Weighted clusters for the spin-1/2 XY model in a field on the bilayer Lieb lattice, J = (1, 1, 1), Δ = 0, h = 1.2

Spins 1/2 sit on the infinite bilayer Lieb lattice. Its 2D cell has six sites (A1, A2, B1 to B4), and B1(0,1) is B1 shifted by (0,1) cells. Each cell's eleven bonds form three symmetry classes:
class 1, J₁ = 1: A1–B1, A1–B1(0,1), A1–B3, A1–B3(−1,0), A2–B2, A2–B2(0,1), A2–B4, A2–B4(−1,0) (in a layer, making separate nets)
class 2, J₂ = 1: A1–A2 (rungs, making dimers)
class 3, J₃ = 1: B1–B2, B3–B4 (rungs, making dimers)
H = Σ J (SˣᵢSˣⱼ + SʸᵢSʸⱼ + Δ SᶻᵢSᶻⱼ) − h Σ Sᶻᵢ counts each bond once, with Δ = 0, h = 1.2 and ħ = 1. Bound the ground-state energy per site, e.

Bounds are rounded outwards (lower ones down, upper ones up), and the levels in the term-by-term sum down; a tiny safety margin can shift even round values. Gaps and percentages come from the printed numbers.

Let t₁, t₂, t₃ be the means of ⟨SˣSˣ + SʸSʸ⟩ over each class, z₁, z₂, z₃ those of ⟨SᶻSᶻ⟩ over each class and m(A), m(B) those of ⟨Sᶻ⟩ over each letter's sites. Then e = (4/3)t₁ + (1/6)t₂ + (1/3)t₃ − 0.4 m(A) − 0.8 m(B). Let each bond take the field 0.24 |J| from an A site and 0.4 |J| from a B site. One bond splits by its total Sᶻ, with levels ±√0.2564, −0.32, 0.32 in class 1; −0.5, 0.5, −0.24, 0.24 in class 2; −0.5, 0.5, −0.4, 0.4 in class 3. Term by term, e ≥ −(4/3) × 0.5064 − (1/2) × 0.5 = −0.9252.

Any state bounds e from above. These repeat a unit along the given cell vectors, perhaps with commuting or disjoint gates on top, so that interval arithmetic can evaluate them on the infinite lattice.
optimized unit | repeated by | e ≤
six unentangled spins | (1,0) (0,1) | −0.6604
six spins with 11 commuting gates exp(−iθSᶻSᶻ), one a bond, in local axes | (1,0) (0,1) | −0.6740
one 12-site cluster | (1,1) (1,−1) | −0.6732
one 12-site cluster joined by three 4-site gates | (1,0) (0,2) | −0.6781

For Anderson's cluster bound, spread one cell's total couplings, 8 for t₁, 1 for t₂, 2 for t₃, 0 for z₁, 0 for z₂, 0 for z₃, −2.4 for m(A) and −4.8 for m(B), over the matching terms in a cluster, to make an operator W. Averaged over its symmetry copies, ⟨W⟩ = 6e in the ground state, so e ≥ λ/6 for its lowest eigenvalue λ. The weights can be tuned, and other terms added with weights that cancel over equivalent places, since neither changes that average. These are six of 46 clusters tried with tuned weights, each the best trade-off of bound and simplicity in its size range, except IV, picked as a weaker contrast:
I, B1 with its three neighbours and two further sites: B1, A1(0,−1), A1, B2, A2(0,−1), B1(0,−1)
II, a class-1 bond with its six neighbours: A1, B1, A2, B2, A1(0,−1), B1(0,1), B3, B3(−1,0)
III, a class-1 bond with its six neighbours and two further sites: A1, B1, A2, B2, A1(0,−1), B1(0,1), B2(0,1), B3, B3(−1,0), A1(0,1)
IV, a class-2 bond with its eight neighbours: A1, A2, B1, B2, B3, B4, B1(0,1), B2(0,1), B3(−1,0), B4(−1,0)
V, a square with its eight neighbours: A1, A2, B2, B1, A1(0,−1), A2(0,−1), B1(0,1), B2(0,1), B3, B4, B3(−1,0), B4(−1,0)
VI, a square with its eight neighbours and two further sites: A1, A2, B2, B1, A1(0,−1), A2(0,−1), B1(0,1), B2(0,1), A1(0,1), A2(0,1), B3, B4, B3(−1,0), B4(−1,0)

The table has certified lower bounds on e, with the number of free weights in brackets. The gap is from a row's best bound to the best trial state's energy, relative to that energy's magnitude, 0.6781.
cluster | sites | bonds by class | equal weights | tuned weights | added pair terms | added three-site terms | gap | seconds
I | 6 | 4+1+1 | −0.7461 | −0.7184 (10) | −0.7161 (16) | −0.7158 (44) | 5.6% | 0.2
II | 8 | 6+1+1 | −0.7714 | −0.7073 (13) | −0.7059 (25) | −0.7057 (84) | 4.1% | 2
III | 10 | 8+1+2 | −0.7462 | −0.7003 (10) | −0.6988 (20) | −0.6986 (74) | 3.0% | 6
IV | 10 | 8+1+4 | −0.7066 | none free | none free | none free | 4.2% | 0.7
V | 12 | 10+2+4 | −0.7177 | −0.6945 (15) | −0.6937 (29) | −0.6935 (147) | 2.3% | 25
VI | 14 | 12+3+4 | −0.7188 | −0.6925 (10) | −0.6921 (18) | not run | 2.1% | 16
On VI, tuned weights close 65% of the gap from −0.7188 and added pair terms 0.98%.

Number the sites of VI from 1 to 14. Each row's terms share its weight evenly.
for | terms | equal weight | mean in a ground state of that W | tuned weight
t₁ | 1–4, 1–7, 2–3, 2–8 | 8/3 | −0.242 | 4.59
t₁ | 1–11, 1–13, 2–12, 2–14 | 8/3 | −0.201 | 1.21
t₁ | 3–6, 4–5, 7–9, 8–10 | 8/3 | −0.196 | 2.2
t₂ | 1–2 | 1/3 | −0.234 | 1.34
t₂ | 5–6, 9–10 | 2/3 | −0.173 | −0.34
t₃ | 3–4, 7–8 | 1 | −0.199 | 1.75
t₃ | 11–12, 13–14 | 1 | −0.104 | 0.25
z₁ | 1–4, 1–7, 2–3, 2–8 | 0 | −0.023 | −0.97
z₁ | 1–11, 1–13, 2–12, 2–14 | 0 | −0.002 | 1.68
z₁ | 3–6, 4–5, 7–9, 8–10 | 0 | 0.049 | −0.71
z₂ | 1–2 | 0 | −0.014 | −0.35
z₂ | 5–6, 9–10 | 0 | 0.074 | 0.35
z₃ | 3–4, 7–8 | 0 | 0.040 | −0.05
z₃ | 11–12, 13–14 | 0 | 0.137 | 0.05
m(A) | 1, 2 | −0.8 | 0.082 | −2.25
m(A) | 5, 6, 9, 10 | −1.6 | 0.317 | −0.15
m(B) | 3, 4, 7, 8 | −2.4 | 0.261 | −3.7
m(B) | 11, 12, 13, 14 | −2.4 | 0.381 | −1.1
Equal weights let m(B) be 0.261 on site 3 but 0.381 on the equivalent site 11. Tuning gives these two terms the weights −0.93 and −0.28, and both means become 0.330 in a mixture of the tuned W's lowest states. For total Sᶻ = 1, 2, 3, 4, 5, W's lowest levels are −3.9856, −4.0891, −4.1548, −4.1548, −4.1090, and no other sector goes below the least of them. With these rounded weights, interval Cholesky factorization proves W ≥ −4.1549, so e ≥ −0.6925.

That optimum still tells apart operators that the lattice makes equivalent. Added terms equalize the set below, the best of up to four tried, using two of the eight further free weights.
added terms | mean beforehand | weight
SˣSˣ + SʸSʸ on 1–3, 1–8, 2–4, 2–7 | 0.173 | 0.09
SˣSˣ + SʸSʸ on 1–12, 1–14, 2–11, 2–13 | 0.170 | −0.63
SˣSˣ + SʸSʸ on 3–5, 4–6, 7–10, 8–9 | 0.175 | 0.54
The 18 earlier weights are now 4.32, 0.86, 2.82, 1.27, −0.27, 2.34, −0.34, −0.49, 1.81, −1.32, −0.34, 0.34, −0.6, 0.6, −2.41, 0.01, −3.59, −1.21. With this rounding, W ≥ −4.1530, so e ≥ −0.6922, a gain of 0.0003. The table's −0.6921 comes from a separate certificate, with all 18 free weights tuned to seven decimals.

The best lower bound is the table's entry for VI with added pair terms, whose certificate isn't printed. So −0.6921 ≤ e ≤ −0.6781, which is 0.0177 to 0.0317 below the unentangled state's −0.6604. Diagonalizing 12 sites with periods (1,1) (1,−1) gives an uncertified −0.6928, which the lower bound rules out for the infinite lattice.
uncertified mean | optimum of cluster VI | best trial state | difference × coefficient in e
t₁ | −0.1871 | −0.1778 | 0.0124
t₂ | −0.2231 | −0.2181 | 0.0008
t₃ | −0.1526 | −0.1508 | 0.0006
z₁ | 0.0513 | 0.0562 | 0.0000
z₂ | 0.0200 | 0.0250 | 0.0000
z₃ | 0.0934 | 0.0954 | 0.0000
m(A) | 0.2256 | 0.2261 | −0.0002
m(B) | 0.3303 | 0.3301 | 0.0002
The last column adds up to 0.0138, which differs from cluster VI's gap of 0.0140 owing to rounding.

Retuning cluster V, without added terms, at other values of h gives these bounds, beside some of its uncertified means:
h | e ≥ | m(A) | m(B)
0.45 | −0.5480 | 0.06 | 0.11
0.7 | −0.5833 | 0.11 | 0.20
0.95 | −0.6314 | 0.17 | 0.28
1.45 | −0.7749 | 0.26 | 0.37
1.7 | −0.8679 | 0.38 | 0.44
2.2 | −1.1001 | 0.50 | 0.50
Used as a trial state at another h, the original ground state has energy e + (−(1/3)m(A) − (2/3)m(B))(h − 1.2), which can't be below that row's bound. Since e ≤ −0.6781, h = 1.7 gives (1/3)m(A) + (2/3)m(B) ≤ (−0.8679 + 0.6781)/(−0.5) ≤ 0.380 and h = 0.7 gives (1/3)m(A) + (2/3)m(B) ≥ (−0.5833 + 0.6781)/0.5 ≥ 0.189.